Weighted clusters for the spin-1/2 XXZ model on the doubled CdSO₄ net, J = (1, 1, 1), Δ = 0.5

Spins 1/2 sit on the infinite doubled CdSO₄ net (two copies, or layers, joined site by site). Its 3D cell has four sites (A1 to A4), and A1(1,0,0) is A1 shifted by (1,0,0) cells. Each cell's ten bonds form three symmetry classes:
class 1, J₁ = 1: A1–A1(1,0,0), A2–A2(0,1,0), A3–A3(0,1,0), A4–A4(1,0,0) (in a layer, making chains)
class 2, J₂ = 1: A1–A2, A1–A2(0,0,1), A3–A4, A3–A4(0,0,−1) (in a layer, making chains)
class 3, J₃ = 1: A1–A4, A2–A3 (rungs, making dimers)
H = Σ J (SˣᵢSˣⱼ + SʸᵢSʸⱼ + Δ SᶻᵢSᶻⱼ) counts each bond once, with Δ = 0.5 and ħ = 1. Bound the ground-state energy per site, e.

Bounds are rounded outwards (lower ones down, upper ones up). Unless stated otherwise, gaps and percentages come from the printed numbers.

Let t₁, t₂, t₃ be the means of ⟨SˣSˣ + SʸSʸ⟩ over each class and z₁, z₂, z₃ those of ⟨SᶻSᶻ⟩ over each class. Then e = t₁ + t₂ + 0.5 t₃ + 0.5 z₁ + 0.5 z₂ + 0.25 z₃. One bond splits by its total Sᶻ, with levels −0.625, 0.375, 0.125. Term by term, e ≥ −(5/2) × 0.625 = −1.5625.

Any state bounds e from above. These repeat a unit along the given cell vectors, perhaps with commuting or disjoint gates on top, so that interval arithmetic can evaluate them on the infinite lattice.
optimized unit | repeated by | e ≤
eight unentangled spins | (1,1,0) (1,−1,0) (0,0,1) | −0.625 + 10⁻⁶
eight spins with 20 commuting gates exp(−iθSᶻSᶻ), one a bond, in local axes | (1,1,0) (1,−1,0) (0,0,1) | −0.7061
one 16-site cluster | (2,0,0) (0,2,0) (0,0,1) | −0.6781
one 16-site cluster joined by four 4-site gates | (2,0,0) (1,1,1) (0,2,0) | −0.7031

For Anderson's cluster bound, spread one cell's total couplings, 4 for t₁, 4 for t₂, 2 for t₃, 2 for z₁, 2 for z₂ and 1 for z₃, over the matching terms in a cluster, to make an operator W. Averaged over its symmetry copies, ⟨W⟩ = 4e in the ground state, so e ≥ λ/4 for its lowest eigenvalue λ. The weights can be tuned, and other terms added with weights that cancel over equivalent places, since neither changes that average. These are five of 38 clusters tried with tuned weights, each the best trade-off of bound and simplicity in its size range, except IV, picked as a weaker contrast:
I, A1 with its five neighbours and one further site: A1, A1(−1,0,0), A1(1,0,0), A2, A2(0,0,1), A4, A4(−1,0,0)
II, a square with five of its twelve neighbours: A1, A2, A3, A4, A1(−1,0,0), A4(−1,0,0), A1(1,0,0), A4(1,0,0), A2(0,0,1)
III, A1 with its five neighbours and six further sites: A1, A1(−1,0,0), A1(1,0,0), A2, A2(0,0,1), A4, A4(−1,0,0), A4(1,0,0), A3, A3(0,0,1), A2(−1,0,0), A2(−1,0,1)
IV, a hexagon with six of its 18 neighbours: A1, A2, A1(0,0,−1), A1(1,0,−1), A2(1,0,0), A1(1,0,0), A3, A3(1,0,0), A4, A4(1,0,0), A4(0,0,−1), A4(1,0,−1)
V, A1 with its five neighbours and seven further sites: A1, A1(−1,0,0), A1(1,0,0), A2, A2(0,0,1), A4, A4(−1,0,0), A4(1,0,0), A3, A3(0,0,1), A1(−2,0,0), A2(−1,0,0), A2(−1,0,1)

The table has certified lower bounds on e, with the number of free weights in brackets. The gap is from a row's best bound to the best trial state's energy, relative to that energy's magnitude, 0.7061.
cluster | sites | bonds by class | equal weights | tuned weights | added pair terms | added four-site terms | gap | seconds
I | 7 | 3+2+2 | −0.8528 | −0.8008 (6) | −0.7903 (12) | −0.7903 (51) | 12% | 0.6
II | 9 | 4+3+4 | −0.8345 | −0.7848 (10) | −0.7732 (26) | not run | 9.5% | 0.8
III | 12 | 4+6+5 | −0.8161 | −0.7646 (16) | −0.7540 (50) | not run | 6.8% | 6
IV | 12 | 4+8+6 | −0.8844 | −0.8706 (2) | none free | −0.8706 (3) | 23% | 2
V | 13 | 5+6+5 | −0.8016 | −0.7582 (18) | −0.7485 (64) | not run | 6.0% | 13
On V, tuned weights close 45% of the gap from −0.8016 and added pair terms 10%. The 9 sites of II beat the 12 of IV by 0.0974.

Number the sites of II from 1 to 9. Each row's terms share its weight evenly.
for | terms | equal weight | mean in a ground state of that W | tuned weight
t₁ | 1–5, 1–7 | 2 | −0.254 | 2.4
t₁ | 4–6, 4–8 | 2 | −0.274 | 1.6
t₂ | 1–2 | 4/3 | −0.302 | 1.6
t₂ | 1–9 | 4/3 | −0.321 | 1.6
t₂ | 3–4 | 4/3 | −0.343 | 0.8
t₃ | 1–4 | 0.5 | −0.178 | 2.9
t₃ | 2–3 | 0.5 | −0.284 | −0.3
t₃ | 5–6, 7–8 | 1 | −0.345 | −0.6
z₁ | 1–5, 1–7 | 1 | −0.056 | 1.9
z₁ | 4–6, 4–8 | 1 | −0.078 | 0.1
z₂ | 1–2 | 2/3 | −0.086 | 0.9
z₂ | 1–9 | 2/3 | −0.097 | 0.9
z₂ | 3–4 | 2/3 | −0.122 | 0.2
z₃ | 1–4 | 0.25 | −0.022 | −0.5
z₃ | 2–3 | 0.25 | −0.079 | 0.6
z₃ | 5–6, 7–8 | 0.5 | −0.115 | 0.9
Equal weights let t₃ be −0.345 on 5–6 but −0.178 on the equivalent 1–4. Tuning gives these two terms the weights −0.30 and 2.9, and both means become −0.258 in a mixture of the tuned W's lowest states. For total Sᶻ = 1/2, 3/2, 5/2, 7/2, 9/2, W's lowest levels are −3.1394, −2.9876, −2.6532, −1.8455, 1.2500. With these rounded weights, interval Cholesky factorization proves W ≥ −3.1395, so e ≥ −0.7849. The table's −0.7848 comes from a separate certificate, with the weights tuned to seven decimals.

That optimum still tells apart operators that the lattice makes equivalent. Added terms equalize the sets (a), (b) and (c) in turn, each the best of up to four tried, using five of the 16 further free weights.
set | added terms | mean just before its turn | weight
(a) | SˣSˣ + SʸSʸ on 1–6, 1–8 | 0.203 | −0.98
(a) | SˣSˣ + SʸSʸ on 4–5, 4–7 | 0.239 | 0.98
(b) | SˣSˣ + SʸSʸ on 1–3 | 0.208 | −0.85
(b) | SˣSˣ + SʸSʸ on 2–4 | 0.252 | 0.27
(b) | SˣSˣ + SʸSʸ on 4–9 | 0.257 | 0.58
(c) | SˣSˣ + SʸSʸ on 2–5, 2–7 | 0.288 | 0.02
(c) | SˣSˣ + SʸSʸ on 3–6, 3–8 | 0.267 | −0.14
(c) | SˣSˣ + SʸSʸ on 5–9, 7–9 | 0.289 | 0.12
The 16 earlier weights are now 3.65, 0.35, 1.83, 2.2, −0.03, 3.01, −0.49, −0.52, 2.25, −0.25, 1.2, 0.73, 0.07, −0.54, 0.68, 0.86. With this rounding, W ≥ −3.0970, so e ≥ −0.7743, a gain of 0.0106. With unrounded weights, the three steps bring 43%, 52% and 5% of the gain. The table's −0.7732 comes from a separate certificate, with all 26 free weights tuned to seven decimals.

The best lower bound is the table's entry for V with added pair terms, whose certificate isn't printed. So −0.7485 ≤ e ≤ −0.7061, which is 0.0811 to 0.1235 below the unentangled state's −0.625. Quantum Monte Carlo on 1024 sites at temperature 1/40 gives an uncertified −0.7140 ± 0.0002, 81% of the way from the lower bound to the upper.
uncertified mean | optimum of cluster V | best trial state | difference × coefficient in e
t₁ | −0.2737 | −0.2624 | 0.0113
t₂ | −0.2774 | −0.2624 | 0.0150
t₃ | −0.2616 | −0.2624 | −0.0004
z₁ | −0.0556 | −0.0401 | 0.0078
z₂ | −0.0531 | −0.0401 | 0.0065
z₃ | −0.0487 | −0.0401 | 0.0022
The last column adds up to 0.0424, which is cluster V's gap.

Retuning cluster III, without added terms, at other values of Δ gives these bounds, beside some of its uncertified means:
Δ | e ≥ | z₁ | z₂ | z₃
−0.1 | −0.6965 | −0.04 | −0.04 | −0.04
0.1 | −0.7171 | −0.05 | −0.04 | −0.04
0.3 | −0.7395 | −0.05 | −0.04 | −0.04
0.7 | −0.7964 | −0.08 | −0.07 | −0.07
0.9 | −0.8385 | −0.10 | −0.10 | −0.09
1.3 | −0.9741 | −0.17 | −0.17 | −0.17
Used as a trial state at another Δ, the original ground state has energy e + (z₁ + z₂ + 0.5 z₃)(Δ − 0.5), which can't be below that row's bound. Since e ≤ −0.7061, Δ = 0.9 gives z₁ + z₂ + 0.5 z₃ ≥ (−0.8385 + 0.7061)/0.4 ≥ −0.331 and Δ = −0.1 gives z₁ + z₂ + 0.5 z₃ ≤ (−0.6965 + 0.7061)/(−0.6) ≤ −0.016.